Sharing out the kinetic energy in H₁₄¹³⁺ as a heptagonal antiprism

Nuclei 1–7 (charge 1) are at height z = 0.4, 0.92 from the z axis, at azimuths 0°, 360/7°, …, 2160/7°; nuclei 8–14 (charge 1) are at height z = −0.4, 0.92 from the z axis, at azimuths 180/7°, 540/7°, …, 2340/7°. They are held fixed. An electron in ℝ³, at distances r₁, …, r₁₄ from them, has H = −½Δ − 1/r₁ − … − 1/r₁₄ in atomic units. How well do fragments of fewer than 14 nuclei bound its ground energy E from below?

Bounds are rounded outwards (lower ones down, upper ones up), and distances before "or more" down. Gaps, and the percentages of them closed, come from the printed bounds.

The point group D₇d makes all 14 sites equivalent. The distances are
site | to 1–14
1 | 0.798 (×2), 0.899 (×2), 1.40 (×2), 1.44 (×2), 1.79 (×2), 1.84 (×2), 2.01

If H is an average of Hamiltonians with charges on fewer sites, E is at least the average of their ground energies, since H's ground state is a trial state for each of these fragments. If each fragment's weight is shared among its images under D₇d, it's enough to match the total charge 14 on {1–14}. Single atoms do best with charge 14 each, which gives E ≥ −98. For more sites, a search with linear programs picks weights, and charges in steps of 1. Beyond pairs it skips some sets of sites, favouring the most spread out. Pairs are certified in spheroidal coordinates, larger fragments by Birman–Schwinger.

With nearest-neighbour pairs:
−½Δ − 7/r₁ − 7/r₂ (sites 0.798 apart) ≥ −34.07, weight 1
Its images average to H, so E ≥ −34.07.

With all pairs:
−½Δ − 7/r₁ − 7/r₁₁ (sites 2.01 apart) ≥ −28.00, weight 1
Its images average to H, so E ≥ −28.00.

With triples:
−½Δ − 4/r₁ − 4/r₃ − 4/r₁₂ (sites 1.44, 1.84, 1.84 apart) ≥ −13.30, weight 1/3
−½Δ − 5/r₁ − 5/r₃ − 5/r₁₂ ≥ −18.99, weight 2/3
The charges add up: (1/3)(12) + (2/3)(15) = 14 on {1–14}. So E ≥ −(1/3)(13.30) − (2/3)(18.99) ≥ −17.10.

With quadruples:
−½Δ − 3/r₁ − 3/r₃ − 3/r₁₁ − 3/r₁₃ (sites 1.44, 2.01, 1.40, 1.40, 2.01, 1.44 apart) ≥ −11.12, weight 1/2
−½Δ − 4/r₁ − 4/r₃ − 4/r₁₁ − 4/r₁₃ ≥ −16.31, weight 1/2
The charges add up: (1/2)(12) + (1/2)(16) = 14 on {1–14}. So E ≥ −(1/2)(11.12) − (1/2)(16.31) ≥ −13.72.

With quintuples:
−½Δ − 3/r₁ − 2/r₃ − 3/r₅ − 3/r₉ − 3/r₁₃ (sites 0.898 or more apart) ≥ −13.08, weight 1
Its images average to H, so E ≥ −13.08.

With sextuples:
−½Δ − 2/r₁ − 2/r₃ − 2/r₅ − 2/r₈ − 2/r₁₁ − 2/r₁₃ (sites 0.898 or more apart) ≥ −10.43, weight 2/3
−½Δ − 3/r₁ − 3/r₃ − 3/r₅ − 3/r₈ − 3/r₁₁ − 3/r₁₃ ≥ −16.87, weight 1/3
The charges add up: (2/3)(12) + (1/3)(18) = 14 on {1–14}. So E ≥ −(2/3)(10.43) − (1/3)(16.87) ≥ −12.58.

All 14 nuclei together, with 18 Sturmian shells each, give −12.0286 ≤ E ≤ −12.0266 in 3.8 s. Gaps are measured from −12.0266.
fragments | site sets tried | lower | gap/(−E) | previous gap closed | added time
atoms | 1 | −98 | 715% | – | –
nearest-neighbour pairs | 1 | −34.07 | 183% | 74% | 60 ms
all pairs | 7 | −28.00 | 133% | 28% | 0.4 s
triples | 4 | −17.10 | 42% | 68% | 8.6 s
quadruples | 4 | −13.72 | 14% | 67% | 10 s
quintuples | 4 | −13.08 | 8.8% | 38% | 13 s
sextuples | 4 | −12.58 | 4.6% | 47% | 15 s

By weight, the chosen pairs are 2.01 apart, against 1.41 over all 91 pairs. Searching again without one pair and its equivalents takes −28.00 to −28.31 for {1,11}. The pair bound lets each fragment choose its own state, with these uncertified moments:
state | ⟨−½Δ⟩ | ⟨1/r⟩ at 1–14
{1,11}, charges 7, 7 | 24.5 | 3.75
all 14 | 1.6 | 0.975
On average they pay 24.5 of kinetic energy for 52.5 of attraction, where the real state pays 1.6 for 13.6.

The nuclei repel by at least 71.75, so the −34.07 from nearest-neighbour pairs, unlike the atoms' bound, puts this geometry above −0.5, the energy of hydrogen and 13 distant bare nuclei.